Temple and Schur bounds for Ni₆ as a triangular antiprism

All 6 sites are Ni²⁺ (s = 1). H = Σ J Sᵢ·Sⱼ over 12 bonds (model values, cm⁻¹):
J = 20 on 1–2, 1–3, 2–3, 4–5, 4–6, 5–6
J = 4 on 1–5, 2–5, 2–6, 3–4, 3–6
J = 3 on 1–4
Bound E(S), the lowest energy of total spin S, and find the ground state's spin.

Bounds are rounded outwards (lower ones down, upper ones up), and the squared elements w and the terms of Schur's sum are rounded up. Errors and differences come from the printed numbers.

With S(…) summing spins, H is H₀ = 20 S₁·S₃ + 20 S(1,3)·S₂ + 20 S₄·S₆ + 20 S(4,6)·S₅ + 4 S(1,2,3)·S(4,5,6) plus V = −S₁·S₄ − 4 S₁·S₆ − 4 S₂·S₄ − 4 S₃·S₅. If S(1,3), S(1,2,3), S(4,6) and S(4,5,6) have spins a, b, c and d, H₀ has Kambe's levels ε = 8 b(b+1) + 8 d(d+1) + 2 S(S+1) − 120. Piece by piece,
  −S₁·S₄ ≥ −1×1 = −1
  −4 S₁·S₆ ≥ −4×1×1 = −4
  −4 S₂·S₄ ≥ −4×1×1 = −4
  −4 S₃·S₅ ≥ −4×1×1 = −4
So V ≥ −1 − 4 − 4 − 4 = −13.

By Weyl, a sector's nth level is at least its nth ε − 13; ρ is this bound for n = 2. Its first Kambe state has ⟨H⟩ = η ≥ E, where each bond of V adds J × projection factors × the dot product of the groups it joins. V's squared elements w to other states follow from 6j symbols, and only nonzero ones are listed. Temple gives E ≥ η − Σw/(ρ − η) if η < ρ. The Schur complement gives E ≥ L if L < ρ and Σ w/(ε − 13 − L) ≤ η − L.

S = 0, 15 multiplets: (a, b, c, d) = (1, 0, 1, 0) at ε = −120, (0, 1, 0, 1) at −88, (0, 1, 1, 1) at −88, (0, 1, 2, 1) at −88, …
  η = −120 + 0 + 0 + 0 + 0 = −120, and ρ = −101.
  To (0, 1, 0, 1) at −88: w = (−1 + 4)²×4/27 < 1.334
  To (0, 1, 1, 1) at −88: w = (−1 − 4 − 2×4)²×1/9 < 18.78
  To (0, 1, 2, 1) at −88: w = (−1 + 4)²×5/27 < 1.667
  To (1, 1, 0, 1) at −88: w = (−1 + 4 + 2×4)²×1/9 < 13.45
  To (1, 1, 1, 1) at −88: w = (−1 − 4 + 2×4 + 2×4)²×1/12 < 10.09
  To (1, 1, 2, 1) at −88: w = (−1 + 4 + 2×4)²×5/36 < 16.81
  To (2, 1, 0, 1) at −88: w = (−1 + 4)²×5/27 < 1.667
  To (2, 1, 1, 1) at −88: w = (−1 − 4 − 2×4)²×5/36 < 23.48
  To (2, 1, 2, 1) at −88: w = (−1 + 4)²×25/108 < 2.084
  Temple: E ≥ −120 − 89.362/19 ≥ −124.71.
  Schur: L = −123.91 works, as 1.334/22.91 + 18.78/22.91 + 1.667/22.91 + 13.45/22.91 + 10.09/22.91 + 16.81/22.91 + 1.667/22.91 + 23.48/22.91 + 2.084/22.91 ≤ 0.059 + 0.82 + 0.073 + 0.588 + 0.441 + 0.734 + 0.073 + 1.025 + 0.091 = 3.904 ≤ 3.91.

S = 1, 36 multiplets: (a, b, c, d) = (1, 0, 0, 1) at ε = −100, (1, 0, 1, 1) at −100, (1, 0, 2, 1) at −100, (0, 1, 1, 0) at −100, …
  η = −100 + 0 + 0 + 0 + 0 = −100. The lowest ε is degenerate, so Weyl's E ≥ −113 stands.

Diagonalization certifies −122.5187 ≤ E(0) ≤ −122.5186. Errors from that upper end, relative to η − E ≈ −120 + 122.5186 = 2.5186, with Schur and Ritz keeping the lowest Kambe states exactly:
  Weyl: ≥ −133 (416%)
  Temple: ≥ −124.71 (87%)
  1 state: ≥ −123.91 (55%), ≤ −120 (100%)
  10 states: ≥ −122.5257 (0.28%), ≤ −122.493 (1.0%)
  14 states: ≥ −122.5187 (<0.01%), ≤ −122.5186 (<0.01%)
Second-order perturbation theory, −120 − 1.334/32 − 18.78/32 − 1.667/32 − 13.45/32 − 10.09/32 − 16.81/32 − 1.667/32 − 23.48/32 − 2.084/32 ≈ −122.79, is too low by 11% of η − E.

For other spins Weyl gives E(2) ≥ −89 from (0, 1, 0, 1), E(3) ≥ −45 from (0, 1, 1, 2), E(4) ≥ 3 from (1, 2, 1, 2), and no less for the rest. So S = 0 is lowest, by between −113 + 122.5186 = 9.5186 and −100 + 122.5187 = 22.5187 cm⁻¹.